Exactly solvable pieces for the mixed-spin (1, 2) Heisenberg model on the two-sublattice square-hexagon-dodecagon lattice, J = (1, 1, 1)

Spins 1 (A sites) and 2 (B sites) sit on the infinite square-hexagon-dodecagon lattice (4.6.12). Its 2D cell has twelve sites (A1 to A6, B1 to B6), and B5(0,1) is B5 shifted by (0,1) cells. Each cell's 18 bonds form three symmetry classes:
class 1, J₁ = 1: A1–B2, A2–B1, A3–B3, A4–B4, A5–B6, A6–B5 (making dimers)
class 2, J₂ = 1: A1–B1, A2–B2, A3–B5, A4–B6, A5–B4, A6–B3 (making dimers)
class 3, J₃ = 1: A1–B3, A2–B5(0,1), A3–B4, A4–B2, A5–B1(1,−1), A6–B6(−1,0) (making dimers)
H = Σ J Sᵢ·Sⱼ counts each bond once, with ħ = 1. Bound the ground-state energy per site, e.

Decimal bounds are rounded outwards (lower ones down, upper ones up). Gaps and percentages come from the printed numbers.

Let cₖ be the mean of ⟨S·S⟩ over class k. The classes have 1/2, 1/2 and 1/2 bonds per site, so e = (1/2)c₁ + (1/2)c₂ + (1/2)c₃. An operator inequality on a small piece, averaged over its symmetry copies, constrains c₁, c₂ and c₃ in any state. Minimizing e under such constraints gives a lower bound. A piece's sites are numbered as listed, and a sum of spins shares its letter with its quantum number.

Single bonds allow −3 ≤ c₁, c₂, c₃ ≤ 2 for spins 1 and 2, so e ≥ −9/2, with the optimum c = (−3, −3, −3).

Stars.
(a) On the three-arm star {A1, B1, B2, B3}, K = S₂+S₃+S₄ and T = S₁+K give S₁·K = (1/2)T(T+1) − (1/2)K(K+1) − 1, with minimum −7 at (K, T) = (6, 5) (next −6 at (5, 4), then −5 at (4, 3)). Its bonds 1–3 (class 1), 1–2 (class 2) and 1–4 (class 3) give c₁ + c₂ + c₃ ≥ −7, which the last optimum's −9 violates.
By (a), e = (1/2)(c₁ + c₂ + c₃) ≥ −7/2, now at c = (−2, −2, −3).

Complete multipartite pieces.
(b) On the square {A1, A2, B1, B2} (opposite corners first), K = S₁+S₂, L = S₃+S₄ and T = K+L give K·L = (1/2)T(T+1) − (1/2)L(L+1) − (1/2)K(K+1), with minimum −10 at (K, L, T) = (2, 4, 2) (next −8 at (2, 3, 1)). Its bonds 1–4, 2–3 (class 1) and 1–3, 2–4 (class 2) give 2c₁ + 2c₂ ≥ −10, which the last optimum's −8 satisfies.
They gain nothing, as c = (−2, −2, −3) still satisfies the one inequality kept for these pieces.

Trial states give upper bounds.
Put B1, B2, B3, B4, B5 and B6 down and A1, A2, A3, A4, A5 and A6 up in every cell. Then 6 of 6, 6 of 6 and 6 of 6 bonds are antiparallel, so c = (−2, −2, −2) and e ≤ −3.
On each antiparallel bond, with i up and j down, now apply exp(−2iθ SˣᵢSʸⱼ), and write s = sin θ, u = cos θ. These gates commute, and a partner of spin S shortens a site's mean spin by u^(2S). Summing 2S over a site's partners gives m = 12 (A1, A2, A3, A4, A5, A6) and 6 (B1, B2, B3, B4, B5, B6). With g = uᵐ⁻¹, a gated bond's ⟨S·S⟩ is multiplied by gᵢgⱼ + s(gᵢ + gⱼ):
  c₁ = −2u¹⁶ − 2su⁵ − 2su¹¹
  c₂ = −2u¹⁶ − 2su⁵ − 2su¹¹
  c₃ = −2u¹⁶ − 2su⁵ − 2su¹¹
At s = 0.12, c ≈ (−2.233934, −2.233934, −2.233934) and e ≤ −3.3509.
Or isolate the squares {A1, A2, B1, B2}, {A3, A6, B3, B5} and {A4, A5, B4, B6}, repeated in every cell. Rotation-averaged ground states make all other bonds vanish. On {A1, A2, B1, B2}, the levels are those of (b). So e ≤ (−3 × 10)/12 = −5/2 = −2.5.

Each row keeps the pieces above it, except in the last column. Gaps run from the exact fractions above to the −3.3509 of the gated state, relative to its magnitude.
pieces added | inequalities kept for these pieces (the strongest for each left side) | e ≥ | gap | e ≥ from these and single bonds
single bonds | 6 | −4.5000 | 34% | −4.5000
stars | 4 | −3.5000 | 4.4% | −3.5000
complete multipartite pieces | 1 | −3.5000 | 4.4% | −4.0000
The last column also rests on:
  for complete multipartite pieces, e = (1/2)c₃ + (1/4)(2c₁ + 2c₂) ≥ −3/2 − 5/2 = −4
Of the inequalities kept in all rows together, three aren't printed above, as no bound in the table needs them.

So −3.5000 ≤ e ≤ −3.3509. With e ≤ −3.3509, the inequalities above force c₁ ≤ −0.701; c₂ ≤ −0.701; c₃ ≤ −1.701.

Varying J₃ alone needs no new inequality. The bound is then a broken line:
J₃ | optimal c | e ≥
0 to 1 | (−3, −2, −2) | −5/2 − J₃
1 to 2 | (−2, −2, −3) | −2 − (3/2)J₃